Building Bazley's bound for ¹Σ⁺, ³Σ⁺ and ³Π in LiHeH⁴⁺ (line with spacings R and 5R/4, R = 1.25 bohr)

Two electrons move in the continuum around fixed nuclei: H, He and Li lie on a line in that order, with spacings R and 5R/4, where R = 1.25. In atomic units Ĥ = h₁ + h₂ + 1/r₁₂, with h = −∇²/2 − 1/r_H − 2/r_He − 3/r_Li. Energies omit the nuclear repulsion, 2/1.25 + 6/1.5625 + 3/2.8125 ≈ 6.507. The point group is C∞v, of whose rotations about the z axis only multiples of 45° are used to sort the states. In each of the sectors ¹Σ⁺ (totally symmetric), ³Σ⁺ and ³Π (transforming like x), the levels are E₀ ≤ E₁ ≤ …, with each multiplet counted once. Which configurations carry the lower bound on E₀?

Bounds are rounded outwards (lower ones down, upper ones up). Gaps and percentages come from the printed numbers.

The states of h below −0.92 are counted by the eigenvalues above 1 of its Birman–Schwinger kernel. Expanding that in 1950 Sturmians, with a bound on the rest, shows that eigenvalue number 28 is at most 0.977, so there are only 27: 9×σ + 5×π + 3×δ + φ. Gaussian orbitals |i⟩ approximate those, and 2×π + 3×σ more, marked °, allow for correlation. Bounds on their residuals prove h ≥ Σ eᵢ|i⟩⟨i| − 0.92(1 − P), where P projects on all 34. These are the main ones used below, with their radius about the centre of charge, their mean inverse distance from each kind of centre (which shows where they sit) and their e:

orbital | √⟨r²⟩ | ⟨1/r_H⟩ | ⟨1/r_He⟩ | ⟨1/r_Li⟩ | e
1σ | 1.09 | 0.37 | 0.70 | 2.91 | −6.180
2σ | 0.992 | 0.79 | 2.08 | 0.79 | −4.582
1π | 1.55 | 0.44 | 0.71 | 0.78 | −2.676
3σ | 1.80 | 1.21 | 0.85 | 0.62 | −2.656
4σ | 2.1 | 0.35 | 0.55 | 0.78 | −2.237
5σ | 2.2 | 0.48 | 0.76 | 0.67 | −2.009
2π | 2.0 | 0.53 | 0.62 | 0.60 | −1.936
6σ | 2.6 | 0.63 | 0.54 | 0.55 | −1.426
3π | 3.1 | 0.32 | 0.42 | 0.42 | −1.416
8σ | 3.8 | 0.27 | 0.33 | 0.41 | −1.200
9σ | 4.1 | 0.28 | 0.37 | 0.36 | −1.097
6π° | 2.3 | 0.47 | 0.94 | 0.72 | −0.752
10σ° | 2.2 | 0.47 | 1.11 | 1.54 | −0.670
7π° | 2.3 | 0.41 | 0.71 | 1.19 | −0.333
12σ° | 2.4 | 0.33 | 0.51 | 2.28 | −0.268

Without repulsion a configuration has its bare energy, the sum of its e. A state with an electron outside P is only known to lie above −6.180 − 0.92 = −7.100, a ceiling on every bound from these orbitals. Bazley's projection restores part of the repulsion: by Cauchy–Schwarz, 1/r₁₂ is at least the operator that is (Q r₁₂ Q)⁻¹ on a set Q of configurations and 0 elsewhere, so that replacement lowers every level. A bound is set either by an eigenvalue of the matrix inside Q or by something left outside. Q starts from the lowest configuration. Each later step adds the lowest one outside if that holds the bound down, and otherwise the one that gains most at that step. The first few give a certificate: with their bare energies D on a diagonal and a rounded matrix M ≥ Q r₁₂ Q, completing squares in D + M⁻¹ − x leaves as many negative ones as there are eigenvalues below x. That is done with the exact M⁻¹ and shown rounded, without terms under 0.0005, and rounding M and x can leave it a little below the table's row for the same configurations. The conclusions use each table's last row, and not these short certificates.

¹Σ⁺ has 12·13/2 (σ⊗σ) + 7·8/2 (π⊗π) + 3·4/2 (δ⊗δ) + 1·2/2 (φ⊗φ) = 113 configurations. From above, 256 correlated Gaussians give −10.7842, which leaves 1.5758 to recover from bare (1σ)².

added to Q | its bare energy | bound set by | E₀ ≥ | recovered
(1σ)² | −6.180 − 6.180 = −12.360 | Q's matrix | −11.062 | 82.4%
1σ 4σ | −6.180 − 2.237 = −8.417 | Q's matrix | −11.036 | 84.0%
1σ 12σ° | −6.180 − 0.268 = −6.448 | Q's matrix | −11.015 | 85.4%
1σ 2σ | −6.180 − 4.582 = −10.762 | Q's matrix | −11.000 | 86.3%
1σ 8σ | −6.180 − 1.200 = −7.380 | Q's matrix | −10.987 | 87.1%
1σ 5σ | −6.180 − 2.009 = −8.189 | Q's matrix | −10.978 | 87.7%
1σ 9σ | −6.180 − 1.097 = −7.277 | Q's matrix | −10.971 | 88.1%
all 113 |  | Q's matrix | −10.895 | 93.0%

For the first three, with x = −11.017:

rows of M | rows of M⁻¹, to four decimals | diagonal of D + M⁻¹ − x
0.771  −0.184  −0.125 | 1.3539  0.1489  0.1317 | 0.0109
−0.184  1.896  −0.252 | 0.1489  0.5553  0.1010 | 3.1553
−0.125  −0.252  1.570 | 0.1317  0.1010  0.6636 | 5.2326

The quadratic form is about 5.233(v₃ + 0.025v₁ + 0.019v₂)² + 3.153(v₂ + 0.046v₁)² + 0.0008v₁². Outside Q nothing is below 1σ 2σ at −10.762, so E₀ ≥ −11.017, against the table's −11.015.

³Σ⁺ has 12·11/2 (σ⊗σ) + 7·6/2 (π⊗π) + 3·2/2 (δ⊗δ) = 90 configurations. From above, 256 correlated Gaussians give −10.1275, which leaves 0.6345 to recover from bare 1σ 2σ.

added to Q | its bare energy | bound set by | E₀ ≥ | recovered
1σ 2σ | −6.180 − 4.582 = −10.762 | Q's matrix | −10.181 | 91.6%
1σ 3σ | −6.180 − 2.656 = −8.836 | Q's matrix | −10.167 | 93.8%
2σ 3σ | −4.582 − 2.656 = −7.238 | Q's matrix | −10.163 | 94.4%
2σ 5σ | −4.582 − 2.009 = −6.591 | Q's matrix | −10.159 | 95.0%
1σ 6σ | −6.180 − 1.426 = −7.606 | Q's matrix | −10.157 | 95.4%
2σ 12σ° | −4.582 − 0.268 = −4.850 | Q's matrix | −10.155 | 95.7%
2σ 10σ° | −4.582 − 0.670 = −5.252 | Q's matrix | −10.154 | 95.8%
all 90 |  | Q's matrix | −10.139 | 98.2%

For the first three, with x = −10.164:

rows of M | rows of M⁻¹, to four decimals | diagonal of D + M⁻¹ − x
1.721  −0.352  0.182 | 0.6043  0.0864  −0.0529 | 0.0063
−0.352  2.351  −0.183 | 0.0864  0.4411  0.0365 | 1.7691
0.182  −0.183  1.782 | −0.0529  0.0365  0.5703 | 3.4963

The quadratic form is about 3.496(v₃ − 0.015v₁ + 0.010v₂)² + 1.769(v₂ + 0.049v₁)² + 0.0012v₁². Outside Q nothing is below 1σ 4σ at −8.417, so E₀ ≥ −10.164, against the table's −10.163.

³Π has 12·7 (σ⊗π) + 7·3 (π⊗δ) + 3·1 (δ⊗φ) = 108 configurations. From above, 256 correlated Gaussians give −8.1998, which leaves 0.6562 to recover from bare 1σ 1π.

added to Q | its bare energy | bound set by | E₀ ≥ | recovered
1σ 1π | −6.180 − 2.676 = −8.856 | Q's matrix | −8.259 | 91.0%
1σ 3π | −6.180 − 1.416 = −7.596 | Q's matrix | −8.249 | 92.5%
1σ 6π° | −6.180 − 0.752 = −6.932 | Q's matrix | −8.243 | 93.4%
1π 4σ | −2.676 − 2.237 = −4.913 | Q's matrix | −8.239 | 94.0%
1σ 2π | −6.180 − 1.936 = −8.116 | Q's matrix | −8.235 | 94.6%
2σ 2π | −4.582 − 1.936 = −6.518 | Q's matrix | −8.233 | 94.9%
1σ 7π° | −6.180 − 0.333 = −6.513 | Q's matrix | −8.231 | 95.2%
all 108 |  | Q's matrix | −8.213 | 98.0%

For the first three, with x = −8.244:

rows of M | rows of M⁻¹, to four decimals | diagonal of D + M⁻¹ − x
1.676  −0.357  −0.164 | 0.6233  0.0905  0.0753 | 0.0113
−0.357  3.040  −0.698 | 0.0905  0.3680  0.1238 | 1.0160
−0.164  −0.698  2.195 | 0.0753  0.1238  0.5006 | 1.8126

The quadratic form is about 1.813(v₃ + 0.042v₁ + 0.068v₂)² + 1.008(v₂ + 0.085v₁)² + 0.0009v₁². Outside Q nothing is below 1σ 2π at −8.116, so E₀ ≥ −8.244, against the table's −8.243.

Taking out of the full Q every configuration with an orbital of one symmetry lowers the bounds by:

orbitals | ¹Σ⁺ | ³Σ⁺ | ³Π
σ | 1.465 (to bare (1σ)²) | 0.623 (to bare 1σ 2σ) | 0.643 (to bare 1σ 1π)
π | 0.030 | 0.002 | 0.643 (to bare 1σ 1π)
δ | under 0.001 | under 0.001 | 0.003
φ | under 0.001 | unused | under 0.001

The full bounds took 35 s. In the vector that attains each (uncertified), the slack comes from the projected repulsion and from replacing h by e. Those two parts reach from the unrounded bound up to that vector's own true energy, and so need not add up to the gap to the Gaussians' upper bound. That gap is also given relative to the ionization energy (the ion's ground energy, from a separate trial function, less this level's upper bound: −6.179 + 10.784 = 4.605 for ¹Σ⁺, −6.179 + 10.127 = 3.948 for ³Σ⁺, −6.179 + 8.199 = 2.020 for ³Π).

sector | leading weights | true − projected repulsion | ⟨h₁ + h₂⟩ − bare | gap
¹Σ⁺ | (1σ)² 0.922, 1σ 2σ 0.068, 1σ 4σ 0.0043 | 1.4354 − 1.3096 = 0.1258 | 0.0074 | 0.1108 (2.4%)
³Σ⁺ | 1σ 2σ 0.994, 1σ 3σ 0.0038, 2σ 3σ 0.00034 | 0.6198 − 0.6114 = 0.0084 | 0.0034 | 0.0115 (0.29%)
³Π | 1σ 1π 0.953, 1σ 2π 0.033, 1σ 3π 0.0089 | 0.6089 − 0.5977 = 0.0112 | 0.0057 | 0.0132 (0.65%)